3-state Potts model on the close-packed bilayer, with J₁, J₁′ and J₃

The infinite close-packed bilayer consists of the integer points (x, y, z) with z = 0 or 1 and x − y ≡ z mod 3, with metric R² = x² + xy + y² + 2z². Each site has one of 3 colours s, and H = Σ J δ(sᵢ, sⱼ), counting each pair once, with couplings labelled by symmetry class.

class | R² | example | pairs per site
1 | 3 | (0,0,0) to (1,1,0), Δz = 0 | 3
1′ | 3 | (0,0,0) to (1,0,1), Δz = ±1 | 3/2
3 | 9 | (0,0,0) to (3,0,0), Δz = 0 | 3

Bound the ground-state energy per site, E₀, for (J₁, J₁′, J₃) = (3, −3, 1), (2, 1, 1), (−5, 4, 3) and (4, −1, 4).

With spatial averages P = ⟨δ(sᵢ, sⱼ)⟩, the energy per site is E = 3J₁P₁ + (3/2)J₁′P₁′ + 3J₃P₃. An inequality that holds in every state of a small cluster can be averaged over all the cluster's symmetry images. That makes it a linear constraint on these moments in any configuration, periodic or not. Below, a, b, c, … are the values on a cluster's sites, in order, and brackets give the classes of their pairs. Each step adds a constraint that the last optimum violates, and minimizes E again. The steps were picked from a wider search, with the final certificate known.

For (3, −3, 1), E = 9P₁ − (9/2)P₁′ + 3P₃. Term by term, E ≥ −9/2 at the moments (P₁, P₁′, P₃) = (0, 1, 0).
On the equilateral triangle a (0,0,0), b (1,1,0), c (1,0,1) [ab in class 1; ac, bc in 1′], weights 1, 1, −1 give ⟨Σ N²⟩ = 3 + 2P₁ − 4P₁′ ≥ 1, or L₁ = 1 + P₁ − 2P₁′ ≥ 0. Here N is the total weight of the sites of one colour, and 3 integers with a given sum have the least Σ N² when as equal as possible. It was −1 at the last optimum; now linear programming gives E ≥ −9/4 at (0, 1/2, 0).
On the rhombus a (2,−1,0), b (0,0,0), c (3,0,0), d (1,1,0) [ab, ac, ad, bd, cd in 1; bc in 3], unit weights give ⟨Σ N²⟩ = 4 + 10P₁ + 2P₃ ≥ 4+1+1, or L₂ = −1 + 5P₁ + P₃ ≥ 0. It was −1; now E ≥ −9/10 at (1/5, 3/5, 0).
On the regular tetrahedron a (2,−1,0), b (0,0,0), c (1,1,0), d (1,0,1) [ab, ac, bc in 1; ad, bd, cd in 1′], weights 1, 1, 1, −1 give ⟨Σ N²⟩ = 4 + 6P₁ − 6P₁′ ≥ 1+1, or L₃ = 1 + 3P₁ − 3P₁′ ≥ 0. It was −1/5; now E ≥ −3/5 at (1/5, 8/15, 0).
On the centred triangle a (0,0,0), b (3,0,0), c (1,1,0), d (0,3,0) [ac, bc, cd in 1; ab, ad, bd in 3], unit weights give ⟨Σ N²⟩ = 4 + 6P₁ + 6P₃ ≥ 4+1+1, or L₄ = −1 + 3P₁ + 3P₃ ≥ 0. It was −2/5; now E ≥ −1/4 at (1/6, 1/2, 1/6).
The certificate is E + 1/4 = (3/8)L₂ + (3/2)L₃ + (7/8)L₄, in which no term is negative. From above, a search of periodic cells suggests colour 1 at (0,0,0), (1,0,1); colour 2 at (1,1,0), (2,1,1); otherwise colour 3, with periods (2,2,0), (−2,4,0) (8-site cell). Per cell 4 of 24, 6 of 12 and 4 of 24 pairs are alike, which matches the optimum, so E₀ = −1/4.
Relative to the ordering energy (a uniformly random configuration’s energy minus this one’s), 5/2 + 1/4 = 11/4, the gap went 155%, 73%, 24%, 13%, 0, and dropping one constraint reopens it to 9.1% (L₂), 14% (L₃) or 13% (L₄). For general couplings the multipliers are (6J₁ + 3J₁′ − 6J₃)/8 on L₂, −J₁′/2 on L₃ and (10J₃ − 2J₁ − J₁′)/8 on L₄. Varying J₁′ alone, the proof holds for −4 ≤ J₁′ ≤ 0. Below −4 the structure is beaten by colour 1 where x − y ≡ 0, 1 mod 9; colour 2 for 6, 7; otherwise colour 3 (6-site cell), with moments (1/3, 2/3, 0). Above 0 it is beaten by colour 1 at (0,0,0), (0,2,1); colour 2 at (1,1,0), (0,3,0), (2,1,1); otherwise colour 3, with periods (2,2,0), (−2,4,0) (8-site cell), with moments (1/6, 1/6, 1/6).

For (2, 1, 1), E = 6P₁ + (3/2)P₁′ + 3P₃. With L₁ to L₄, E ≥ 3/2 at (1/6, 0, 1/6).
On the sites of L₃, unit weights give ⟨Σ N²⟩ = 4 + 6P₁ + 6P₁′ ≥ 4+1+1, or L₅ = −1 + 3P₁ + 3P₁′ ≥ 0. It was −1/2; now E ≥ 7/4 at (1/6, 1/6, 1/6).
The certificate is E − 7/4 = (3/8)L₂ + (7/8)L₄ + (1/2)L₅. Take colour 1 at (0,0,0), (0,2,1); colour 2 at (1,1,0), (0,3,0), (2,1,1); otherwise colour 3, with periods (2,2,0), (−2,4,0) (8-site cell). Per cell 4 of 24, 2 of 12 and 4 of 24 pairs are alike, which matches the optimum, so E₀ = 7/4.
Relative to the ordering energy, 7/2 − 7/4 = 7/4, the gap went 14%, 0, and dropping one constraint reopens it to 14% (L₂), 20% (L₄) or 14% (L₅). In this structure (1,1,0) and (1,3,1) and their periodic copies can each change at no cost, and no two share a term, so the residual entropy is at least (1/4) ln 3 per site.

For (−5, 4, 3), E = −15P₁ + 6P₁′ + 9P₃. With L₁ to L₅, E ≥ −15 at (1, 0, 0).
On (0,0,0), (3,0,0), (1,1,0) [ac, bc in 1; ab in 3], weights 1, 1, −1 give ⟨Σ N²⟩ = 3 − 4P₁ + 2P₃ ≥ 1, or L₆ = 1 − 2P₁ + P₃ ≥ 0. It was −1; now E ≥ −15/2 at (1/2, 0, 0).
On the sites of L₄, weights 1, 1, −1, 1 give ⟨Σ N²⟩ = 4 − 6P₁ + 6P₃ ≥ 1+1, or L₇ = 1 − 3P₁ + 3P₃ ≥ 0. It was −1/2; now E ≥ −7 at (2/3, 0, 1/3).
The certificate is E + 7 = 6L₆ + L₇ + 6P₁′. Take colour 1 where x − y ≡ 0, 3, 10, 13 mod 18; colour 2 for 4, 7, 12, 15; otherwise colour 3 (12-site cell). Per cell 24 of 36, 0 of 18 and 12 of 36 pairs are alike, which matches the optimum, so E₀ = −7.
Relative to the ordering energy, 7, the gap went 114%, 7.1%, 0, and dropping one constraint reopens it to 29% (L₆) or 7.1% (L₇). As P₁ = 2/3 − L₆ + (1/3)L₇, any configuration within ε of E₀ has 2/3 − (1/6)ε ≤ P₁ ≤ 2/3 + (1/3)ε.

For (4, −1, 4), E = 12P₁ − (3/2)P₁′ + 12P₃. With L₁ to L₇, E ≥ 3 at (1/3, 2/3, 0).
The certificate is E − 3 = (3/4)L₁ + (15/4)L₄ + (3/4)P₃. Take colour 1 where x − y ≡ 0, 1 mod 9; colour 2 for 6, 7; otherwise colour 3 (6-site cell). Per cell 6 of 18, 6 of 9 and 0 of 18 pairs are alike, which matches the optimum, so E₀ = 3.
Relative to the ordering energy, 15/2 − 3 = 9/2, dropping one constraint reopens the gap to 31% (L₄). Dropping just L₁ costs nothing. For general couplings the multipliers are −3J₁′/4 on L₁, (4J₁ + J₁′)/4 on L₄ and (12J₃ − 12J₁ − 3J₁′)/4 on P₃. Varying J₁′ alone, the proof holds for −16 ≤ J₁′ ≤ 0. Above 0 the structure is beaten by colour 1 where x − y ≡ 0, 4 mod 9; colour 2 for 1, 6; otherwise colour 3 (6-site cell), with moments (1/3, 0, 0).

The searches whose results were kept took 0.3 s.